Ground-space overlaps and the gap of a 5-state chain with a matrix-product ground state

On an infinite chain with the states |0⟩, |1⟩, |2⟩, |3⟩, |4⟩, Ω has amplitudes ⋯A(s₁)A(s₂)⋯, where
A(0) = [[1,0,0], [0,1,0], [0,−1,0]]
A(1) = [[1,0,0], [0,0,3], [0,0,0]]
A(2) = [[0,2,−3], [0,0,0], [1,0,0]]
A(3) = [[0,1,0], [3,0,0], [0,0,0]]
A(4) = [[1,0,0], [0,2,0], [0,−1,−1]]
In H = Σhᵢ, each h projects 2 adjacent sites on the kernel of their density matrix in Ω. Bound the bulk gap Δ.

All bounds are rounded outwards (lower ones down, upper ones up). Percentages come from the printed bounds.

The entries of A(s₁)A(s₂) give the 2-site states that occur in Ω:
(1,1): |00⟩ + |01⟩ + |04⟩ + |10⟩ + |11⟩ + |14⟩ − 3|22⟩ + 6|23⟩ + 3|33⟩ + |40⟩ + |41⟩ + |44⟩
(1,2): 2|02⟩ + |03⟩ + 2|12⟩ + |13⟩ + 5|20⟩ + 7|24⟩ + |30⟩ + 2|34⟩ + 2|42⟩ + |43⟩
(1,3): −3|02⟩ − 3|12⟩ + 6|21⟩ + 3|24⟩ + 3|31⟩ − 3|42⟩
(2,1): 3|03⟩ + 3|12⟩ + 3|30⟩ + 3|31⟩ + 3|34⟩ + 6|43⟩
(2,2): |00⟩ + 2|04⟩ − 3|10⟩ − 3|14⟩ + 6|32⟩ + 3|33⟩ + 2|40⟩ + 4|44⟩
(2,3): 3|01⟩ − 3|14⟩ − 9|32⟩ + 6|41⟩
(3,1): −3|03⟩ + |20⟩ + |21⟩ + |24⟩ − |42⟩ − 3|43⟩
(3,2): −|00⟩ − 2|04⟩ + 2|22⟩ + |23⟩ − |44⟩
(3,3): −3|01⟩ − 3|22⟩ − 3|41⟩ + |44⟩
They span 9 of 25 dimensions. Products of length 2 span all 3×3 matrices and 3 sites have exactly 9 zero-energy states. So on any longer stretch those differ only by their end indices, and Ω is the infinite chain's only one.

Lower bounds. Let εₘ be the least nonzero level of m consecutive terms with open ends. Terms more than 1 apart commute, so their products are ≥ 0, and ‖h‖ ≤ 1. Squaring the block and adding its translates, as Knabe did, then gives Δ ≥ (mεₘ − 1)/(m − 1), which no length below makes positive. A semidefinite program also looks for a γ for which H² − γH splits into positive m-term pieces and positive distant products, so Δ ≥ γ.
m | largest matrix | εₘ ≥ | unknowns in the program | γ | seconds
2 | 63 | 0.0556 | 72 | fails (≈ −0.50) | 0.09
3 | 313 | 0.0645 | – | not run | 0.1

The transfer map E(X) = ΣA(s)XA(s)ᵀ is [[3,5,−6,−6,9], [9,5,0,0,9], [0,−3,−2,0,0], [0,−3,0,−2,0], [1,2,1,1,1]] on X₁₁,X₂₂,X₂₃,X₃₂,X₃₃ and [[3,3,3,0], [−2,−1,2,−3], [3,0,3,3], [2,−3,−2,−1]] on X₁₂,X₁₃,X₂₁,X₃₁. From (x + 4)(x + 2)(x − 6)(x − 14)(x² − 2x + 12)(x³ + 7x² + 31x − 12) = 0 its top eigenvalue is λ = 14, with left eigenvector L = [[63,0,0], [0,67,−18], [0,−18,90]] and right R = [[13,0,0], [0,16,−3], [0,−3,3]]. The next in modulus is 6, so the correlation length is 1.18.

Inner products of n-site ground states are entries of Eⁿ, here block by block:
E²: [[63,94,3,3,81], [81,88,−45,−45,135], [−27,−9,4,0,−27], [−27,−9,0,4,−27], [22,11,−7,−7,28]]; [[12,6,24,0], [−4,4,4,12], [24,0,12,6], [4,12,−4,4]]
E³: [[1116,929,−303,−303,1494], [1170,1385,−261,−261,1656], [−189,−246,127,135,−351], [−189,−246,135,127,−351], [193,263,−90,−90,325]]; [[96,30,120,54], [16,−52,−16,−12], [120,54,96,30], [−16,−12,16,−52]]
They fix δ = ‖G_XY G_YZ − G_XYZ‖, where G projects on the zero-energy states of adjacent stretches X, Y, Z. Following Fannes, Nachtergaele and Werner, cover the chain by blocks XY of m terms, s = |X| = |Z| sites apart. Each is at least εₘ(1 − G), and those projectors add up to an operator with gap at least 1 − 2δ. Averaging over the s placements gives Δ ≥ (s/m)εₘ(1 − 2δ):
2+1+2 sites: δ ≤ 0.76, no bound
2+2+2 sites: δ ≤ 0.296, Δ ≥ (2/3)·0.0645·0.408 ≥ 0.0175
Nachtergaele's martingale method instead sorts an excitation by the leftmost site Z at which it leaves the ground space. If YZ has n sites and m terms, X is infinite and δ√n < 1, then Δ ≥ εₘ(1 − δ√n)²/m:
∞+2+1 sites: δ ≤ 0.307, δ√3 ≤ 0.532, Δ ≥ 0.0556·0.468²/2 ≥ 0.00608
∞+3+1 sites: δ ≤ 0.122, δ√4 ≤ 0.244, Δ ≥ 0.0645·0.756²/3 ≥ 0.0122

One site has density matrix [[3907,54,0,0,4943], [54,2628,0,0,−387], [0,0,9171,1881,0], [0,0,1881,8847,0], [4943,−387,0,0,7213]]/31766. A single mode Σₓe^(ikx)(Oₓ − ⟨O⟩)Ω is orthogonal to Ω, so Δ is at most its energy f/S, where f and S are the Fourier sums over all x of ⟨O₀†HOₓ⟩ and of the connected Cₓ = ⟨O₀†Oₓ⟩. Cₓ and S come from unrounded values. The 9 best distinct bounds from the |s⟩⟨t|, with k the best multiple of π/2 or π/3 for each O:
O | ⟨O⟩ | C₀, C₁, C₂ | f | k | S | Δ ≤
|2⟩⟨0| | 0 | 0.123, 0.0290, −0.000382 | 0.08770 + 0.01359 cos k | 0 | 0.1787 | 0.567
|2⟩⟨1| | 0 | 0.0827, −0.0143, −0.00339 | 0.0592 − 0.0177 cos k | π/2 | 0.0892 | 0.664
|2⟩⟨2| | 0.289 | 0.205, −0.0411, −0.0124 | 0.146 − 0.00865 cos k | 2π/3 | 0.294 | 0.512
|2⟩⟨3| | 0.0592 | 0.275, −0.00848, 0.00492 | 0.2296 − 0.01584 cos k | 0 | 0.2661 | 0.804
|2⟩⟨4| | 0 | 0.227, 0.0317, −0.000305 | 0.17141 − 0.011941 cos k | 0 | 0.28675 | 0.557
|3⟩⟨0| | 0 | 0.123, 0.0246, 0.00794 | 0.1281 + 0.03284 cos k | 0 | 0.1994 | 0.808
|3⟩⟨1| | 0 | 0.0827, −81/63532, −0.00839 | 0.05501 − 0.004910 cos k | π/2 | 0.1006 | 0.547
|3⟩⟨3| | 0.279 | 0.201, −0.0393, −0.00888 | 0.1223 + 0.00003660 cos k | 2π/3 | 0.2836 | 0.432
|3⟩⟨4| | 0 | 0.227, 0.0445, 0.0176 | 0.210 + 0.0537 cos k | 0 | 0.376 | 0.702
Optimizing a plane wave of one tensor that replaces the A's on 1, 2, 3 sites (36, 180, 900 parameters, 7 s) gives Δ ≤ 0.126, 0.0988, 0.0950 at k = 3π/4.

So 0.0175 ≤ Δ ≤ 0.0950, a width of 82% of the upper bound. Overlapping blocks reach 18% of the upper bound, and the martingale method 13%.